First hole band in a continuum model of twisted bilayer WSe₂ at 2°, with a 2 meV bias

Take a moiré period of 9.5 nm and a mass of 0.43 mₑ, rounded so that a wave p = (h, j), in reciprocal vectors 60° apart, costs 52|p|² = 52(h² + hj + j²) meV. Summing over g = (1, 0), (−1, 1), (0, −1), and with illustrative couplings, one valley's holes see −42 Σ cos(g·r + 128°) + 1 in layer 1 and −42 Σ cos(g·r − 128°) − 1 in layer 2. Tunnelling out of layer 2 multiplies by −13 Σ exp(iq·r), over q = (−1/3, −1/3), (2/3, −1/3), (−1/3, 2/3). Bloch vector k has p = k + G + K in layer 1 and k + G − K in layer 2, with K = (1/3, 1/3). G is any reciprocal vector. With bands E₁(k) ≤ E₂(k) ≤ …, bound the first one's width W and the gap Δ = min E₂ − max E₁, and test whether the band is topological.

Bounds not marked as approximate are rounded outwards (lower ones down, upper ones up), scaled squared distances up and margins down. Percentages and bounds on W and Δ come from the printed numbers.

The potential is at least −125.8 and the tunnelling at most 39 in norm, so H ≥ 52|p|² − 164.8. Using that on the waves beyond a cutoff, in the Schur complement, gives a lower matrix to set against Ritz's. At Γ and ±K, combine each wave with its turns by 120°, which takes (1, 0) to (−1, 1), and by 240°, weighted by 1, ωᵐ and ω²ᵐ, with ω = exp(2πi/3). H conserves this rotation index m, and the waves with |p|² ≤ 1/3 give these small matrices:

k | m | layer: diagonal entry | size of coupling | lowest level ≤ | with more waves
Γ | 0 | 1: 52/3 + 1 − 42 cos 128° ≈ 44.19; 2: 52/3 − 1 − 42 cos 128° ≈ 42.19 | 26 | 17.18 | [1.47, 1.48]
Γ | 1 | 1: 52/3 + 1 − 42 cos 248° ≈ 34.067; 2: 52/3 − 1 − 42 cos 248° ≈ 32.067 | 13 | 20.03 | [−4.89, −4.88]
Γ | 2 | 1: 52/3 + 1 − 42 cos 8° ≈ −23.26; 2: 52/3 − 1 − 42 cos 8° ≈ −25.26 | 13 | −37.29 | [−55.02, −55.01]
K | 0 | 1: 52/3 + 1 − 42 cos 128° ≈ 44.19; 2: −1 | 13√3 | −10.30 | [−54.25, −54.24]
K | 1 | 1: 52/3 + 1 − 42 cos 8° ≈ −23.258 | – | −23.25 | [−51.42, −51.41]
K | 2 | 1: 52/3 + 1 − 42 cos 248° ≈ 34.07 | – | 34.07 | [1.09, 1.10]
−K | 0 | 1: 1; 2: 52/3 − 1 − 42 cos 128° ≈ 42.19 | 13√3 | −8.91 | [−52.32, −52.31]
−K | 1 | 2: 52/3 − 1 − 42 cos 8° ≈ −25.258 | – | −25.25 | [−53.38, −53.37]
−K | 2 | 2: 52/3 − 1 − 42 cos 248° ≈ 32.07 | – | 32.07 | [0.57, 0.58]

In the whole zone |k| ≤ 1/√3, and one lower matrix serves for all levels below −48 if the omitted waves lie higher:

waves | omitted waves at least | upper − lower for E₁ and E₂ at the corners
24 | 52(√(13/3) − 1/√3)² − 164.8 ≈ −47 | up to about 2188
42 | 52(√(19/3) − 1/√3)² − 164.8 ≈ 31 | up to about 2.3
72 | 52(√(31/3) − 1/√3)² − 164.8 ≈ 197 | up to about 0.036
108 | 52(√(49/3) − 1/√3)² − 164.8 ≈ 459 | up to about 0.00026

The rotations and a mirror with complex conjugation leave 1/6 of the zone, a triangle with corners Γ = (0, 0), K′ = (2/3, −1/3) and K = (1/3, 1/3) (K′ is equivalent to −K). Cut it into cells, and let μ ≤ E₁ be the lower matrix's least eigenvalue. For any point c, μ − 52|k − c|² is concave in k, so its least value at the corners bounds the whole cell. With rounded entries, four triangles give E₁ ≥ −57.64:

corners | μ there | c | 52 × squared distance to c | least difference
Γ, (1/3, −1/6), (1/6, 1/6) | −55.02, −54.49, −54.64 | (0.15, 0.01) | 1.26, 1.69, 1.43 | −56.28
(1/6, 1/6), (1/3, −1/6), K | −54.64, −54.49, −54.25 | (0.33, 0.08) | 1.05, 3.13, 3.39 | −57.64
(1/3, −1/6), (1/2, 0), K | −54.49, −54.11, −54.25 | (0.33, 0.08) | 3.13, 1.13, 3.39 | −57.64
(1/3, −1/6), K′, (1/2, 0) | −54.49, −53.38, −54.11 | (0.46, −0.14) | 1.05, 2.09, 1.40 | −55.54

From above, freeze each cell's lowest state at its centre. Its energy is convex in k, so the corners prove E₁ ≤ −50.69:

corners | frozen state's energy there
Γ, (1/3, −1/6), (1/6, 1/6) | −53.72, −53.22, −53.29
(1/6, 1/6), (1/3, −1/6), K | −54.19, −51.32, −50.69
(1/3, −1/6), (1/2, 0), K | −51.03, −53.57, −50.96
(1/3, −1/6), K′, (1/2, 0) | −52.96, −51.77, −52.58

E₂ is bounded from below like E₁, after adding to the lower matrix a large multiple of the projector on the centre's lowest state, which has rank one. Conversely, E₁ ≤ −55.0193 at Γ, E₁ ≥ −53.3769 at −K and E₂ ≤ −52.3115 at −K, so Δ ≤ 1.0654 and W ≥ 1.6424. The slack is the distance to that, as a share of it. Now bisect the worst cell repeatedly, each half keeping its parent's bound if that is better. Here the corner values and distances aren't rounded.

triangles, at most | min E₁ ≥ | max E₁ ≤ | min E₂ ≥ | W ≤ | slack | time
4 | −57.62 | −50.69 | −54.64 | 6.93 | 322% | 0.3 s
16 | −55.31 | −53.08 | −52.36 | 2.23 | 36% | 1.3 s
64 | −55.0203 | −53.3766 | −52.3116 | 1.6437 | 0.079% | 5.2 s

So 1.6424 ≤ W ≤ 1.6437 and 1.0650 ≤ Δ ≤ 1.0654 meV. The band is isolated, with Δ/W ≥ 0.64, and has m = 2, 0 and 1 at Γ, K and −K. Up to sign, their sum is the Chern number modulo 3, so that is a multiple of 3, perhaps zero.

As the tunnelling varies from its 13 meV, these are the lowest state's m and the least margin by which it lies below the next:

tunnelling | Γ | K | −K
2 | 2, by 2.1 | 0, by 2.5 | 1, by 1.4
5 | 2, by 2.8 | 0, by 2.5 | 1, by 1.3
12 | 2, by 5.1 | 0, by 2.7 | 1, by 1.1
30 | 2, by 12 | 0, by 4.4 | 0, by 1.0

So bands 1 and 2 touch at −K between 12 and 30.